Mean-field theory and entanglement in a compass model in a field on a star with three arms

Each site has a spin ½ with Pauli matrices X, Y, Z, and a string is a product of these. Is the lowest energy of a product of single-site states also a lower bound on the lowest eigenvalue E₀?
  (a) H = −3Y₁Y₂ − 3X₁X₃ − 3Z₁Z₄ − 2X₁ − 2X₂ − 2X₃ − 2X₄
  (b) H = −2Z₁Z₂ − 2X₁X₃ − 2Y₁Y₄ − Z₁ − 2Z₂ − 2Z₃ − 2Z₄
  (c) H = −Y₁Y₂ − Z₁Z₃ − X₁X₄ − Z₁ − 2Z₂ − 2Z₃ − 2Z₄

Bounds are rounded outwards (lower ones down, upper ones up). Percentages come from the rounded numbers as printed.

(a) Such a product, with Bloch vectors (xᵢ, yᵢ, zᵢ), has the energy E = −3y₁y₂ − 3x₁x₃ − 3z₁z₄ − 2x₁ − 2x₂ − 2x₃ − 2x₄. Each vector has length at most 1, so with one Lagrange multiplier for each site,
  L = 5(x₁² + y₁² + z₁²) + 2(x₂² + y₂²) + 5x₃² + 2(x₄² + z₄²) ≤ 14,
and completing the squares gives
  2E + L + 8 = 2(x₂ − 1)² + 2(x₄ − 1)² + (1/2)(−3y₁ + 2y₂)² + (1/2)y₁² + (1/2)(−3z₁ + 2z₄)² + (1/2)z₁² + (1/5)(5x₁ − 3x₃ − 2)² + (16/5)(x₃ − 1)².
So every product of single-site states, and every mixture of them, has E ≥ −(14 + 8)/2 = −11.

Now allow entanglement, and take these blocks side by side (unnormalized, with Z = 1 on ↑):
  5|↑↑↑⟩ + 3|↑↑↓⟩ + 7|↑↓↑⟩ + 5|↑↓↓⟩ + 5|↓↑↑⟩ + 7|↓↑↓⟩ + 3|↓↓↑⟩ + 5|↓↓↓⟩ on sites 1, 2 and 4, with ⟨X₁⟩ = 23/27, ⟨X₂⟩ = ⟨X₄⟩ = 25/27, ⟨Y₁Y₂⟩ = ⟨Z₁Z₄⟩ = 10/27
  |↑⟩ + |↓⟩ on site 3, with ⟨X₃⟩ = 1
A term's mean is the product of its parts' means in the blocks. This gives ⟨H⟩ = −3·(10/27) − 3·(23/27) − 3·(10/27) − 2·(23/27) − 2·(25/27) − 2 − 2·(25/27) = −329/27 ≤ −12.1851. That is 11% deeper than the bound on products. So mean-field theory gives no lower bound, and every ground state is entangled.

On any set of mutually anticommuting strings P, Σ⟨P⟩² ≤ 1, because the operator Σ⟨P⟩P has the mean Σ⟨P⟩² and squares to that same number. These inequalities can be added with weights. The weighted sets
  3 × {Y₁Y₂, X₂}
  3 × {X₃}
  5 × {Y₁Y₂, X₁X₃, Z₁Z₄}
  3 × {Y₁Y₂, Z₁Z₄, X₁}
  3 × {Z₁Z₄, X₄}
add up to 11⟨Y₁Y₂⟩² + 5⟨X₁X₃⟩² + 11⟨Z₁Z₄⟩² + 3⟨X₁⟩² + 3⟨X₂⟩² + 3⟨X₃⟩² + 3⟨X₄⟩² ≤ 17. By Cauchy–Schwarz, with each squared coupling divided by its coefficient in that sum,
  ⟨H⟩² ≤ 17·(9/11 + 9/5 + 9/11 + 4/3 + 4/3 + 4/3 + 4/3) = 24599/165,
so all states have ⟨H⟩ ≥ −12.2101.

Hence −12.2101 ≤ E₀ ≤ −12.1851, a gap of 0.21% of the trial energy's depth below the spectrum's mean (at 0). Numerically (uncertified) E₀ ≈ −12.1854, so the lower bound has 99% of the slack.

(b) Here E = −2z₁z₂ − 2x₁x₃ − 2y₁y₄ − z₁ − 2z₂ − 2z₃ − 2z₄. With
  L = 3(x₁² + y₁² + z₁²) + 4z₂² + 2(x₃² + z₃²) + 2(y₄² + z₄²) ≤ 11,
we have
  2E + L + 7 = 2(−x₁ + x₃)² + x₁² + 2(−y₁ + y₄)² + y₁² + 2(z₃ − 1)² + 2(z₄ − 1)² + (−z₁ + 2z₂ − 1)² + 2(z₁ − 1)².
So every product of single-site states has E ≥ −(11 + 7)/2 = −9.

Now allow entanglement, and start from the state with Z₁ = Z₂ = Z₃ = Z₄ = 1. With c = cos θ and s = sin θ, U = exp(iθG/2) has U†PU = cP + i·sPG if P anticommutes with G. Apply U in turn for
  G = Y₁X₄, c₁ = 12/13, s₁ = 5/13
  G = X₁Y₃, c₂ = 12/13, s₂ = −5/13
Only products of the fixed strings have nonzero means in the starting state, so ⟨Z₁Z₂⟩ = ⟨Z₁⟩ = c₁c₂ = 144/169, ⟨X₁X₃⟩ = −s₂ = 5/13, ⟨Y₁Y₄⟩ = s₁c₂ = 60/169, ⟨Z₂⟩ = 1, ⟨Z₃⟩ = c₂ = 12/13, ⟨Z₄⟩ = c₁ = 12/13. This gives ⟨H⟩ = −2·(144/169) − 2·(5/13) − 2·(60/169) − 144/169 − 2 − 2·(12/13) − 2·(12/13) = −1644/169 ≤ −9.7278. That is 8.1% deeper than the bound on products, so the ground state is entangled.

The weighted sets
  2 × {Z₂}
  2 × {X₁X₃, Z₃}
  2 × {Z₁Z₂, X₁X₃, Y₁Y₄}
  1 × {X₁X₃, Y₁Y₄, Z₁}
  2 × {Y₁Y₄, Z₄}
add up to 2⟨Z₁Z₂⟩² + 5⟨X₁X₃⟩² + 5⟨Y₁Y₄⟩² + ⟨Z₁⟩² + 2⟨Z₂⟩² + 2⟨Z₃⟩² + 2⟨Z₄⟩² ≤ 9. By Cauchy–Schwarz,
  ⟨H⟩² ≤ 9·(4/2 + 4/5 + 4/5 + 1 + 4/2 + 4/2 + 4/2) = 477/5,
so all states have ⟨H⟩ ≥ −9.7673.

Hence −9.7673 ≤ E₀ ≤ −9.7278, a gap of 0.41% of the trial energy's depth below the spectrum's mean (at 0). Numerically E₀ ≈ −9.7446, so the lower bound has 57% of the slack.

(c) Here E = −y₁y₂ − z₁z₃ − x₁x₄ − z₁ − 2z₂ − 2z₃ − 2z₄. With
  L = 2(x₁² + y₁² + z₁²) + 2(y₂² + z₂²) + 3z₃² + 2(x₄² + z₄²) ≤ 9,
we have
  2E + L + 7 = 2(z₂ − 1)² + 2(z₄ − 1)² + (1/2)(2x₁ − x₄)² + (3/2)x₄² + (1/2)(2y₁ − y₂)² + (3/2)y₂² + (1/2)(2z₁ − z₃ − 1)² + (5/2)(z₃ − 1)².
So every product of single-site states has E ≥ −(9 + 7)/2 = −8.

Now allow entanglement, and take these blocks side by side:
  7|↑↑↑⟩ + |↓↑↓⟩ − |↓↓↑⟩ on sites 1, 2 and 4, with ⟨Z₁⟩ = 47/51, ⟨Z₂⟩ = ⟨Z₄⟩ = 49/51, ⟨X₁X₄⟩ = ⟨Y₁Y₂⟩ = 14/51
  |↑⟩ on site 3, with ⟨Z₃⟩ = 1
This gives ⟨H⟩ = −14/51 − 47/51 − 14/51 − 47/51 − 2·(49/51) − 2 − 2·(49/51) = −140/17 ≤ −8.2352. That is 2.9% deeper than the bound on products, so the ground state is entangled.

The weighted sets
  2 × {Y₁Y₂, Z₂}
  2 × {Z₃}
  1 × {Y₁Y₂, Z₁Z₃, X₁X₄}
  1 × {Y₁Y₂, X₁X₄, Z₁}
  2 × {X₁X₄, Z₄}
add up to 4⟨Y₁Y₂⟩² + ⟨Z₁Z₃⟩² + 4⟨X₁X₄⟩² + ⟨Z₁⟩² + 2⟨Z₂⟩² + 2⟨Z₃⟩² + 2⟨Z₄⟩² ≤ 8. By Cauchy–Schwarz,
  ⟨H⟩² ≤ 8·(1/4 + 1 + 1/4 + 1 + 4/2 + 4/2 + 4/2) = 68,
so all states have ⟨H⟩ ≥ −2√17 ≥ −8.2463.

Hence −8.2463 ≤ E₀ ≤ −8.2352, a gap of 0.13% of the trial energy's depth below the spectrum's mean (at 0). Numerically E₀ ≈ −8.2426, so the upper bound has 67% of the slack.